Which operators carry a lower bound: one Si–C σ bond and two Si–H σ bonds of the molecule [SiH3]CCl with its Si–C bond stretched to 4.80 Å

The molecule CH₅ClSi (SMILES [SiH3]CCl), with its Si–C bond stretched from 1.91 to 4.80 Å. Bond lengths in Å: Si–H5, Si–H6 1.46. We keep 6 electrons in 6 localized RHF/6-31G* orbitals, and freeze the other 36. Filled in the mean field: 1 = σ(Si–H5), 2 = σ(Si–H6), 3 = σ(Si–C). Empty: 4 = σ*(Si–C), 5 = σ*(Si–H6), 6 = σ*(Si–H5).

Let a_p and b_p remove an up and a down electron from orbital p, and E_pq = a_p†a_q + b_p†b_q. Then H = Σ h_pq E_pq + ½ Σ (pq|rs) (E_pq E_rs − δ_qr E_ps) is defined by these rounded integrals, with h_pq = h_qp and (pq|rs) = (qp|rs) = (rs|pq). Any others are set to zero. That can drop small repulsion integrals, apart from their mean field, which we add to h. With that and the rounding, this H is only a model of the active space. Energies are in millihartree.
h11 = −2087, h22 = −2085, h33 = −1372, h44 = −1404, h55 = −1437, h66 = −1435, h12 = −74, h13 = −14, h15 = −73, h16 = −39, h23 = −14, h25 = −40, h26 = −73, h34 = −237, h35 = −60, h36 = −59, h45 = −33, h46 = −32, h56 = −90
(11|11) = 585, (11|22) = 273, (11|33) = 176, (11|44) = 237, (11|55) = 293, (11|66) = 497, (22|22) = 584, (22|33) = 177, (22|44) = 237, (22|55) = 496, (22|66) = 293, (33|33) = 361, (33|44) = 295, (33|55) = 184, (33|66) = 183, (44|44) = 290, (44|55) = 240, (44|66) = 240, (55|55) = 468, (55|66) = 303, (66|66) = 470
(14|14) = 15, (15|15) = 17, (16|16) = 117, (24|24) = 15, (25|25) = 117, (26|26) = 17, (34|34) = 141, (45|45) = 16, (46|46) = 16, (56|56) = 20
(11|16) = −78, (11|25) = 41, (11|26) = 37, (11|34) = 84, (11|36) = 37, (11|45) = −23, (11|56) = 21, (22|15) = 37, (22|16) = 41, (22|25) = −78, (22|34) = 84, (22|35) = 38, (22|46) = −22, (22|56) = 21, (33|16) = 17, (33|25) = 17, (33|34) = −100, (33|45) = 19, (33|46) = 18, (44|16) = 28, (44|25) = 29, (44|34) = −18, (55|15) = 24, (55|16) = 39, (55|25) = −71, (55|34) = 83, (55|35) = 31, (55|46) = −16, (66|16) = −72, (66|25) = 40, (66|26) = 24, (66|34) = 83, (66|36) = 30, (66|45) = −16
(13|16) = 15, (16|34) = 15, (23|25) = 15, (25|34) = 15, (34|35) = 20, (34|36) = 19

E₀ is the lowest energy of this finite-basis H for 6 electrons with total spin 0. ⟨H⟩ is linear in the moments γ_pq = ⟨E_pq⟩ and Γ(pq|rs) = ⟨E_pq E_rs⟩ − δ_qr γ_ps, the spin-free one- and two-electron reduced density matrices (RDMs). As H is real, we can take the state to be real, with γ_pq = γ_qp and Γ(pq|rs) = Γ(rs|pq) = Γ(qp|sr). Minimizing ⟨H⟩ over all values of the moments that meet a chosen set of necessary conditions is a semidefinite program, and gives a lower bound (the variational 2-RDM method, or bootstrap).

Our operators are the excitations E_pq, the triplet excitations M_pq = √6 b_p†a_q, the singlet pairs S_pq = b_q a_p + b_p a_q, the triplet pairs T_pq = √6 a_q a_p, the hole pairs S† and T†, and c_p = √2 a_p and c†. The square roots only clear fractions. Averaging a state over all directions of its spin leaves γ and Γ unchanged, so we always do so, for trial states too. Then γ and Γ determine the averages of our operators' products. Normal ordering gives
⟨E_pq†E_rs⟩ = δ_pr γ_qs + Γ(qp|rs)
⟨M_pq†M_rs⟩ = 3δ_pr γ_qs − Γ(qp|rs) − 2Γ(qs|rp)
⟨S_pq†S_rs⟩ = Γ(pr|qs) + Γ(ps|qr)

The N-representability conditions that we impose are:
- Sum rules, two for the number of electrons and one for the total spin: R = Σ γ_pp − 6, R_pq = Σ_r Γ(pq|rr) − 5γ_pq and V_pq = Σ_r Γ(pr|rq) + γ_pq are zero.
- Box bounds: 0 ≤ γ_pp ≤ 2, 0 ≤ Γ(pp|qq) ≤ 4, and any other γ is within ±1 and Γ within ±2.
- ⟨A†A⟩ ≥ 0 for each single operator A above.
- The square O†O has ⟨O†O⟩ ≥ 0 for every real combination O of the operators in a chosen basis, so that their moment matrix ⟨A†B⟩ is positive semidefinite. It has a block for each type of operator, and the constant 1 counts as type E. Complete blocks give the P (S, T), Q (S†, T†) and G (E, M) conditions.

This H is small enough to diagonalize, so we do that first. To make a trial state, we take the main kets of the exact lowest state, and optimize and round their amplitudes. This trial state, which we don't normalize, gives an upper bound. In its kets, pq creates the singlet pair a_p†b_q† + a_q†b_p†, and pp creates a_p†b_p†.
ψ = 200|11 22 33⟩ − 102|11 22 44⟩ + 27|11 22 34⟩ − 18|11 33 55⟩ − 18|22 33 66⟩ − 16|11 22 45⟩ − 16|11 22 46⟩ + 9|11 44 55⟩ + 9|22 44 66⟩ + 6|11 22 35⟩ + 6|11 22 36⟩ − 3|11 23 44⟩ − 3|11 34 55⟩ − 3|13 22 44⟩ − 3|22 34 66⟩ − 2|11 22 56⟩ − 2|11 25 34⟩ − 2|11 33 44⟩ − 2|11 33 66⟩ + 2|11 35 44⟩ − 2|16 22 34⟩ − 2|22 33 44⟩ − 2|22 33 55⟩ + 2|22 36 44⟩ + 2|33 55 66⟩ − |11 22 55⟩ − |11 23 45⟩ − |11 23 55⟩ + |11 24 55⟩ + |11 25 44⟩ − |11 33 45⟩ + |11 44 66⟩ + |11 46 55⟩ − |12 33 55⟩ − |12 33 66⟩ − |13 22 46⟩ − |13 22 66⟩ + |14 22 66⟩ + |16 22 44⟩ + |22 44 55⟩ + |22 45 66⟩ − |44 55 66⟩
Its energy is U ≈ −7155.313, and its correlation energy, counted from its first ket, is 101. The orbitals hold 1.98, 1.98, 1.54, 0.44, 0.03 and 0.03 electrons. By the gap we mean U minus the lower bound, and by a gain or loss a rise or fall of the lower bound. We also use E₀ to judge our progress and decide when to stop.

We start with all 157 operators in the basis. The bound is then −7158.35, and the gap is 3.04. Adding the T1 and T2 conditions as well, ⟨O†O + OO†⟩ ≥ 0 for every cubic O, would leave 0.489. The question is which of our operators the bound needs, if we let the gap grow to a limit of about 18. Choices are made before rounding, and ties or very near ties are broken arbitrarily. Gains, losses and computed bounds follow from the rounded gaps, so a very small gain or loss shows as zero. Moments, matrix entries, weights and other diagnostics are each rounded from unrounded values, so they can disagree in the last digits, or show as zero when small. Numbers are computed in floating point unless they are called proved. Proved bounds are rounded outwards, and the windows between them come from the printed numbers, as do percentages. By the minimizer we mean the optimal moments, taken near their analytic centre if they aren't unique.

Leaving aside the smallest blocks:
block | operators | gap without it | gap with no other block
E | 37 | 31.6 | 57.5
M | 36 | 5.70 | 1043
S | 21 | 5.50 | 1985
S† | 21 | 7.75 | 1697
T | 15 | 3.04 | 6800
T† | 15 | 3.09 | 6648

The dual solution is a certificate: it writes ⟨H⟩ as the bound plus nonnegative terms, such as weighted squares. A term's slack is its value in ψ, so the slacks add up to the gap and show where the bound, or ψ, falls short. In a tight certificate, an operator's square can therefore have a large weight only if the operator nearly annihilates ψ. A certificate's split into squares isn't unique, so squares that we quote in different places can come from different splits.

These are some of the certificate's main squares:
weight | operator | slack
207 | E22 + 0.97 E55 + 0.5 E33 − 3 + … | 0.31
114 | M55 + 0.92 M22 + 0.51 M44 + 0.51 M33 + … | 0.13
79 | S34† − 0.58 S33† − 0.16 S44† + 0.15 S35† + … | 0.13
68 | E33 + 0.83 E44 − 0.61 E34 − 1.82 + … | 0.14
21 | M44 + 0.87 M33 + 0.34 M34 + 0.19 M54 + … | 0.09
To see why S34† and S33† go together, note that S34†|11 22 34⟩ = −S33†|11 22 44⟩. These kets have amplitudes 27 and −102 in ψ, so they cancel in S34† − 0.26 S33†. Its square averages to 0.020 in ψ, against 0.078 for S34† alone.
The sum E33 + E44 counts the electrons in σ(Si–C) and σ*(Si–C) together, and that number fluctuates much less than its parts: its variance is 0.024 in ψ, against 0.68 for E33 alone.
Note that M33|11 22 34⟩ = M34|11 22 44⟩. These kets have amplitudes 27 and −102 in ψ, so they cancel in M33 + 0.26 M34. Its square averages to 0.0051 in ψ, against 0.10 for M33 alone.

Losses from leaving out sum rules instead: the R_pp → 0.00; the other R_pq → 0.00; the spin rules → 0.46; all but R → 0.80.

We first remove the whole of blocks T, T†, c and c†, which leaves a gap of 3.17. We then try removing each operator in turn, and drop E11, E13, E23, E62, M11, M51, M62 and S56†, which add little. That leaves a gap of 3.25. From here we remove one operator at a time. Removing an operator is like adding an infinite ε to its diagonal entry in the moment matrix. As ε grows, the bound falls at the rate Z, the operator's diagonal entry in the certificate's Gram matrix. But Z shrinks as other operators take over, at first over the range r = −Z/(dZ/dε). So Zr is a rough guide to the loss. It is usually too low, and far too low if the others can't take over fully. One extra solve gives Z and r for every operator, from the interior-point solver's Hessian on the central path at a barrier weight of gap/200. The first time, we try every removal by solving again. After that we try the four with the least Zr, five at random, and those that lost least when last tried. We take the one that loses least, and the tables show it with a random sample of the others that we tried.

Next we remove these, with the gap after each: E42 → 3.27; E51 → 3.29; E41 → 3.31; M41 → 3.34; M45 → 3.37; S15† → 3.40; S23 → 3.43; S13 → 3.45.

With 99 operators left, the gap is 3.45. We try 12 removals, and show 7.
operator | Z | r | Zr | loss
E54 | 2.9 | 0.12 | 0.35 | 0.70
M15 | 1.6 | 0.025 | 0.040 | 0.06
M22 | 68 | 0.017 | 1.2 | 0.94
S14 | 1.5 | 0.051 | 0.077 | 0.11
S15 | 2.6 | 0.013 | 0.034 | 0.05
S35 | 2.9 | 0.012 | 0.035 | 0.05
S24† | 4.0 | 0.011 | 0.044 | 0.08
We remove S15, which takes a singlet pair from σ(Si–H5) and σ*(Si–H6).
The new minimizer has Γ(36|45) = 0.004 (−0.002 in ψ; coefficient 0 in ⟨H⟩) and Γ(56|65) = −0.009 (0.000 in ψ; coefficient 20 in ⟨H⟩, counting every term with this moment). For A = S34, B = S56, C = S15 and D = S44,
⟨A†A⟩ = Γ(33|44) + Γ(34|43) = 0.0590
⟨A†B⟩ = Γ(35|46) + Γ(36|45) = 0.00578, ⟨B†B⟩ = Γ(55|66) + Γ(56|65) = 0.0080
⟨A†C⟩ = Γ(13|54) + Γ(14|53) = 0.0074, ⟨B†C⟩ = Γ(15|56) + Γ(16|55) = −0.0010, ⟨C†C⟩ = Γ(11|55) + Γ(15|51) = 0.0245
⟨A†D⟩ = 2Γ(34|44) = −0.1980, ⟨B†D⟩ = 2Γ(45|46) = 0.0065, ⟨C†D⟩ = 2Γ(14|54) = 0.0099, ⟨D†D⟩ = 2Γ(44|44) = 0.796
So O = A − 0.9B − 0.4C + 0.26D has ⟨O†O⟩ = −0.0019, against 0.0054 in ψ.

Next we remove these, with the gap after each: S26 → 3.53; S26† → 3.58; S46 → 3.62; M42 → 3.65; S14† → 3.70; E66 → 3.76; S33 → 3.81; S24† → 3.88; S23† → 3.91; S13† → 3.94; S12† → 3.99.

With 87 operators left, the gap is 3.99. We try 14 removals, and show 7.
operator | Z | r | Zr | loss
E12 | 6.9 | 0.012 | 0.083 | 0.17
E33 | 180 | 0.038 | 6.8 | 17.49
M46 | 2.3 | 0.052 | 0.12 | 0.33
M53 | 0.10 | 1.0 | 0.10 | 0.18
M56 | 3.0 | 0.031 | 0.093 | 0.14
S12 | 0.027 | 2.2 | 0.059 | 0.05
S36 | 2.9 | 0.015 | 0.044 | 0.07
We remove S12, which takes a singlet pair from σ(Si–H5) and σ(Si–H6).

With 86 operators left, the gap is 4.04. We try 9 removals, and show 6.
operator | Z | r | Zr | loss
E31 | 0.37 | 0.42 | 0.16 | 0.33
E34 | 40 | 0.021 | 0.84 | 8.40
M63 | 0.094 | 1.0 | 0.094 | 0.18
S24 | 0.88 | 0.055 | 0.048 | 0.10
S36 | 2.9 | 0.015 | 0.044 | 0.07
S66 | 77 | 0.018 | 1.4 | 1.80
We remove S36, which takes a singlet pair from σ(Si–C) and σ*(Si–H5).
The new minimizer has Γ(35|65) = −0.004 (0.000 in ψ; coefficient 0 in ⟨H⟩) and Γ(25|25) = −0.192 (−0.176 in ψ; coefficient 117 in ⟨H⟩). For A = S55, B = S36, C = S22 and D = S44,
⟨A†A⟩ = 2Γ(55|55) = 0.0406
⟨A†B⟩ = 2Γ(35|65) = −0.0075, ⟨B†B⟩ = Γ(33|66) + Γ(36|63) = 0.0159
⟨A†C⟩ = 2Γ(25|25) = −0.384, ⟨B†C⟩ = 2Γ(23|26) = 0.003, ⟨C†C⟩ = 2Γ(22|22) = 3.95
⟨A†D⟩ = 2Γ(45|45) = −0.006, ⟨B†D⟩ = 2Γ(34|64) = −0.055, ⟨C†D⟩ = 2Γ(24|24) = −0.10, ⟨D†D⟩ = 2Γ(44|44) = 0.80
So O = A + 0.6B + 0.1C + 0.06D has ⟨O†O⟩ = −0.0026, against 0.0082 in ψ.

With 85 operators left, the gap is 4.11. We try 9 removals, and show 7.
operator | Z | r | Zr | loss
E16 | 166 | 0.0062 | 1.0 | 7.37
E25 | 168 | 0.0069 | 1.2 | 7.60
M16 | 25 | 0.0091 | 0.23 | 0.27
M56 | 3.0 | 0.029 | 0.087 | 0.14
S14 | 0.69 | 0.066 | 0.046 | 0.09
S24 | 0.79 | 0.055 | 0.043 | 0.09
S35 | 3.5 | 0.014 | 0.049 | 0.08
We remove S35, which takes a singlet pair from σ(Si–C) and σ*(Si–H6).
The new minimizer has Γ(36|56) = −0.005 (0.000 in ψ; coefficient 0 in ⟨H⟩) and Γ(16|16) = −0.192 (−0.176 in ψ; coefficient 117 in ⟨H⟩). For A = S66, B = S35, C = S11 and D = S44,
⟨A†A⟩ = 2Γ(66|66) = 0.0410
⟨A†B⟩ = 2Γ(36|56) = −0.0101, ⟨B†B⟩ = Γ(33|55) + Γ(35|53) = 0.013
⟨A†C⟩ = 2Γ(16|16) = −0.385, ⟨B†C⟩ = 2Γ(13|15) = 0.004, ⟨C†C⟩ = 2Γ(11|11) = 3.95
⟨A†D⟩ = 2Γ(46|46) = −0.012, ⟨B†D⟩ = 2Γ(34|54) = −0.058, ⟨C†D⟩ = 2Γ(14|14) = −0.10, ⟨D†D⟩ = 2Γ(44|44) = 0.80
So O = A + 0.8B + 0.1C + 0.1D has ⟨O†O⟩ = −0.0094, against 0.014 in ψ.

Next we remove these, with the gap after each: S16 → 4.26; S24 → 4.33; S16† → 4.40; S25† → 4.47; M65 → 4.58; E63 → 4.76; E53 → 4.86; M26 → 5.08; S14 → 5.32; E14 → 5.58.

With 74 operators left, the gap is 5.58. We try 8 removals, and show 6.
operator | Z | r | Zr | loss
E16 | 204 | 0.020 | 4.1 | 15.99
E24 | 4.2 | 0.023 | 0.10 | 0.28
E52 | 2.3 | 0.61 | 1.4 | 2.74
M56 | 4.1 | 0.055 | 0.23 | 0.44
S34 | 1.9 | 0.049 | 0.093 | 0.30
S45 | 5.7 | 0.026 | 0.15 | 0.47
We remove E24, which moves an electron from σ*(Si–C) to σ(Si–H6).
The new minimizer has Γ(24|53) = 0.029 (−0.002 in ψ; coefficient 0 in ⟨H⟩), γ44 = 0.461, γ45 = 0.079, γ55 = 0.036, Γ(24|42) = −0.442, Γ(24|43) = −0.029, Γ(34|43) = 0.02, Γ(34|53) = 0.011 and Γ(35|53) = −0.009. For O = E35 − 0.9 E24 − 0.2 E34,
⟨O†O⟩ = [γ55 + Γ(35|53)] + 0.81[γ44 + Γ(24|42)] + 0.04[γ44 + Γ(34|43)] − 1.8Γ(24|53) − 0.4[γ45 + Γ(34|53)] + 0.36Γ(24|43) = 0.027 + 0.015 + 0.019 − 0.052 − 0.036 − 0.010 = −0.037, against 0.0081 in ψ.

Next we remove E21, which leaves a gap of 6.09.

With 72 operators left, the gap is 6.09. We try 10 removals, and show 5.
operator | Z | r | Zr | loss
M52 | 0.36 | 1.4 | 0.50 | 0.74
M53 | 0.23 | 1.9 | 0.44 | 0.61
S34 | 1.9 | 0.053 | 0.10 | 0.30
S56 | 7.8 | 0.016 | 0.12 | 0.28
S22† | 76 | 0.044 | 3.3 | 9.91
We remove S56, which takes a singlet pair from σ*(Si–H6) and σ*(Si–H5).
The new minimizer has Γ(35|46) = 0.054 (0.00 in ψ; coefficient 0 in ⟨H⟩), Γ(36|45) = 0.037 (0.00 in ψ; coefficient 0 in ⟨H⟩), Γ(33|44) = 0.05, Γ(34|43) = 0.02, Γ(55|66) = 0.02 and Γ(56|65) = −0.01. For O = S56 − 0.7 S34,
⟨O†O⟩ = [Γ(55|66) + Γ(56|65)] + 0.49[Γ(33|44) + Γ(34|43)] − 1.4[Γ(35|46) + Γ(36|45)] = 0.010 + 0.034 − 0.127 = −0.083, against 0.034 in ψ.

Next we remove S34, which leaves a gap of 6.46.

With 70 operators left, the gap is 6.46. We try 10 removals, and show 6.
operator | Z | r | Zr | loss
E12 | 3.5 | 0.034 | 0.12 | 3.95
E31 | 0.29 | 0.47 | 0.14 | 0.34
E33 | 196 | 0.17 | 33 | 56.0
M23 | 3.0 | 0.045 | 0.14 | 0.57
M24 | 1.5 | 0.067 | 0.10 | 0.37
S25 | 11 | 0.013 | 0.14 | 0.19
We remove S25, which takes a singlet pair from σ(Si–H6) and σ*(Si–H6).
The new minimizer has Γ(26|56) = −0.0092 (0.000 in ψ; coefficient 0 in ⟨H⟩), Γ(16|16) = −0.200 (−0.176 in ψ; coefficient 117 in ⟨H⟩), Γ(11|11) = 1.97, Γ(12|15) = 0.005, Γ(22|55) = 0.028, Γ(25|52) = −0.013 and Γ(66|66) = 0.0219. For O = S66 + 0.7 S25 + 0.1 S11,
⟨O†O⟩ = 2Γ(66|66) + 0.49[Γ(22|55) + Γ(25|52)] + 0.02Γ(11|11) + 2.8Γ(26|56) + 0.4Γ(16|16) + 0.28Γ(12|15) = 0.0438 + 0.0074 + 0.0394 − 0.0258 − 0.0800 + 0.0014 = −0.0138, against 0.0077 in ψ.

Next we remove these, with the gap after each: E31 → 6.98; M14 → 7.25; M24 → 7.76; E32 → 7.88.

With 65 operators left, the gap is 7.88. We try 10 removals, and show 6.
operator | Z | r | Zr | loss
E12 | 4.0 | 0.042 | 0.17 | 20.56
M15 | 6.1 | 0.039 | 0.24 | 0.47
M35 | 4.7 | 0.053 | 0.25 | 0.75
M52 | 0.30 | 1.3 | 0.39 | 0.55
M53 | 0.20 | 1.9 | 0.38 | 0.60
M66 | 61 | 0.018 | 1.1 | 25.3
We remove M15, which moves an electron from σ*(Si–H6) to σ(Si–H5) and flips its spin.
The new minimizer has Γ(13|35) = −0.117 (0.00 in ψ; coefficient 0 in ⟨H⟩), γ33 = 1.52, γ55 = 0.039, Γ(11|55) = 0.06, Γ(15|33) = 0.00, Γ(15|51) = −0.03 and Γ(33|33) = 1.47. For O = M15 − 0.8 M33,
⟨O†O⟩ = [3γ55 − 2Γ(11|55) − Γ(15|51)] + 0.64[3γ33 − 3Γ(33|33)] + 1.6[2Γ(13|35) + Γ(15|33)] = 0.03 + 0.10 − 0.37 = −0.24, against 0.062 in ψ.

With 64 operators left, the gap is 8.35. We try 15 removals, and show 6.
operator | Z | r | Zr | loss
E12 | 3.7 | 0.037 | 0.14 | 20.53
E35 | 13 | 0.022 | 0.29 | 1.23
M21 | 7.5 | 0.27 | 2.0 | 2.91
M23 | 5.5 | 0.12 | 0.66 | 2.38
M52 | 0.29 | 1.3 | 0.38 | 0.53
M63 | 0.19 | 1.8 | 0.34 | 0.58
We remove M52, which moves an electron from σ(Si–H6) to σ*(Si–H6) and flips its spin.
The new minimizer has Γ(24|45) = −0.010 (0.005 in ψ; coefficient 0 in ⟨H⟩) and Γ(23|55) = 0.011 (0.001 in ψ; coefficient 0 in ⟨H⟩). For A = M25, B = M35, C = M44 and D = M52,
⟨A†A⟩ = 3γ55 − 2Γ(22|55) − Γ(25|52) = 0.072
⟨A†B⟩ = −2Γ(23|55) − Γ(25|53) = −0.021, ⟨B†B⟩ = 3γ55 − 2Γ(33|55) − Γ(35|53) = 0.080
⟨A†C⟩ = −2Γ(24|45) − Γ(25|44) = 0.053, ⟨B†C⟩ = −2Γ(34|45) − Γ(35|44) = 0.062, ⟨C†C⟩ = 3γ44 − 3Γ(44|44) = 0.19
⟨A†D⟩ = −3Γ(25|25) = 0.62, ⟨B†D⟩ = −3Γ(25|35) = 0.02, ⟨C†D⟩ = −2Γ(24|45) − Γ(25|44) = 0.05, ⟨D†D⟩ = 3γ22 − 2Γ(22|55) − Γ(25|52) = 5.84
So O = A + 0.5B − 0.4C − 0.1D has ⟨O†O⟩ = −0.029, against 0.015 in ψ.

Next we remove these, with the gap after each: E65 → 9.56; M53 → 10.35.

With 61 operators left, the gap is 10.35. We try 12 removals, and show 5.
operator | Z | r | Zr | loss
E22 | 238 | 0.17 | 40 | 397
M31 | 0.47 | 1.8 | 0.85 | 2.34
M34 | 3.2 | 0.11 | 0.35 | 0.61
M43 | 1.5 | 0.22 | 0.33 | 0.37
S46† | 1.5 | 1.2 | 1.8 | 2.06
We remove M43, which moves an electron from σ(Si–C) to σ*(Si–C) and flips its spin. That makes E34 matter more: its loss rises from 25.7 to 58.0.
The new minimizer has γ24 = −0.09 (0.00 in ψ; coefficient 0 in ⟨H⟩) and γ14 = −0.11 (0.00 in ψ; coefficient 0 in ⟨H⟩). For A = M34, B = M43, C = M32 and D = M31,
⟨A†A⟩ = 3γ44 − 2Γ(33|44) − Γ(34|43) = 1.281
⟨A†B⟩ = −3Γ(34|34) = 2.262, ⟨B†B⟩ = 3γ33 − 2Γ(33|44) − Γ(34|43) = 4.38
⟨A†C⟩ = 3γ24 − Γ(23|34) − 2Γ(24|33) = −0.37, ⟨B†C⟩ = −3Γ(23|43) = 0.07, ⟨C†C⟩ = 3γ22 − 2Γ(22|33) − Γ(23|32) = 1.42
⟨A†D⟩ = 3γ14 − Γ(13|34) − 2Γ(14|33) = −0.36, ⟨B†D⟩ = −3Γ(13|43) = 0.01, ⟨C†D⟩ = 3γ12 − 2Γ(12|33) − Γ(13|32) = 0.00, ⟨D†D⟩ = 3γ11 − 2Γ(11|33) − Γ(13|31) = 1.43
So O = A − 0.5B + 0.3C + 0.2D has ⟨O†O⟩ = −0.090, against 0.25 in ψ.

Next we remove these, with the gap after each: M63 → 11.13; M34 → 11.75; M61 → 12.52; S44 → 13.95; S45 → 14.48.

With 55 operators left, the gap is 14.48. We try 11 removals, and show 7.
operator | Z | r | Zr | loss
E22 | 229 | 0.27 | 62 | 425
E64 | 2.3 | 0.49 | 1.1 | 2.08
M13 | 4.6 | 0.14 | 0.64 | 2.67
M25 | 5.7 | 0.14 | 0.80 | 4.70
M44 | 42 | 0.26 | 11 | 8.97
M46 | 6.2 | 0.35 | 2.2 | 7.30
S45† | 1.5 | 2.0 | 3.0 | 5.16
We remove E64, which moves an electron from σ*(Si–C) to σ*(Si–H5).
The new minimizer has Γ(35|46) = 0.149 (0.00 in ψ; coefficient 0 in ⟨H⟩), γ44 = 0.51, γ45 = 0.111, γ55 = 0.046, Γ(34|43) = 0.02, Γ(34|46) = −0.03, Γ(34|53) = −0.023, Γ(35|53) = −0.028 and Γ(46|64) = 0.02. For O = E35 − 0.3 E64 − 0.2 E34,
⟨O†O⟩ = [γ55 + Γ(35|53)] + 0.09[γ44 + Γ(46|64)] + 0.04[γ44 + Γ(34|43)] − 0.6Γ(35|46) − 0.4[γ45 + Γ(34|53)] + 0.12Γ(34|46) = 0.018 + 0.048 + 0.021 − 0.089 − 0.035 − 0.004 = −0.041, against 0.045 in ψ.

Every removal that we try now would take the gap past our limit, so we stop. A check of all the removals shows that the cheapest, of M32, would raise it to 18.84. We end with these 54 operators, for which the bound is −7171.87 and the gap is 16.56:
Block E: all but E11, E13, E14, E21, E23, E24, E31, E32, E41, E42, E51, E53, E62, E63, E64, E65 and E66
Block M: all but M11, M14, M15, M24, M26, M34, M41, M42, M43, M45, M51, M52, M53, M61, M62, M63 and M65
Block S: S11, S22, S55, S66
Block S†: S11†, S22†, S33†, S34†, S35†, S36†, S44†, S45†, S46†, S55†, S66†

Losses don't add. Two operators that can stand in for each other lose more together than the sum, and two that need each other lose less. We try a random 40 of the 818 pairs that share an orbital or a block. These are the three that lose most relative to the sum, the two that lose least, and three more at random:
A | B | without A | without B | without both
E16 | E56 | 62.4 | 5.98 | 219.0
E35 | E52 | 5.24 | 6.69 | 14.4
E45 | M64 | 27.4 | 23.6 | 40.6
E54 | M46 | 23.2 | 26.1 | 40.9
E56 | M55 | 5.98 | 14.2 | 172.8
E56 | S35† | 5.98 | 6.60 | 12.67
E56 | S66† | 5.98 | 5.65 | 16.6
M23 | M31 | 2.32 | 2.77 | 42.4

The sum-of-squares certificate for the conditions that we chose, rounded to rational numbers and verified in exact arithmetic, proves E₀ ≥ −7171.88. These are some of its main squares:
weight | operator | slack
246 | E55 + 0.94 E22 + 0.49 E44 − 2.82 + … | 1.3
174 | E25 + 0.2 E44 + 0.18 E16 − 0.33 + … | 0.8
144 | E16 + 0.21 E44 + 0.16 E33 − 0.41 + … | 0.6
126 | E33 + 0.8 E44 − 0.58 E34 − 1.87 + … | 1.9
78 | S34† − 0.47 S33† + 0.24 S36† + 0.19 S35† + … | 0.7
29 | S33† + 0.54 S44† + 0.21 S45† + 0.2 S46† + … | 0.7
Since E25 puts an electron into the nearly full σ(Si–H6), it nearly annihilates ψ, and its square averages to only 0.017 there.

With the trial state, we have proved −7171.88 ≤ E₀ ≤ −7155.31, a window of 16.57, or 16% of ψ's correlation energy. Our earlier diagonalization gave E₀ ≈ −7155.78, so the lower bound is off by 16.10 and the upper by 0.47.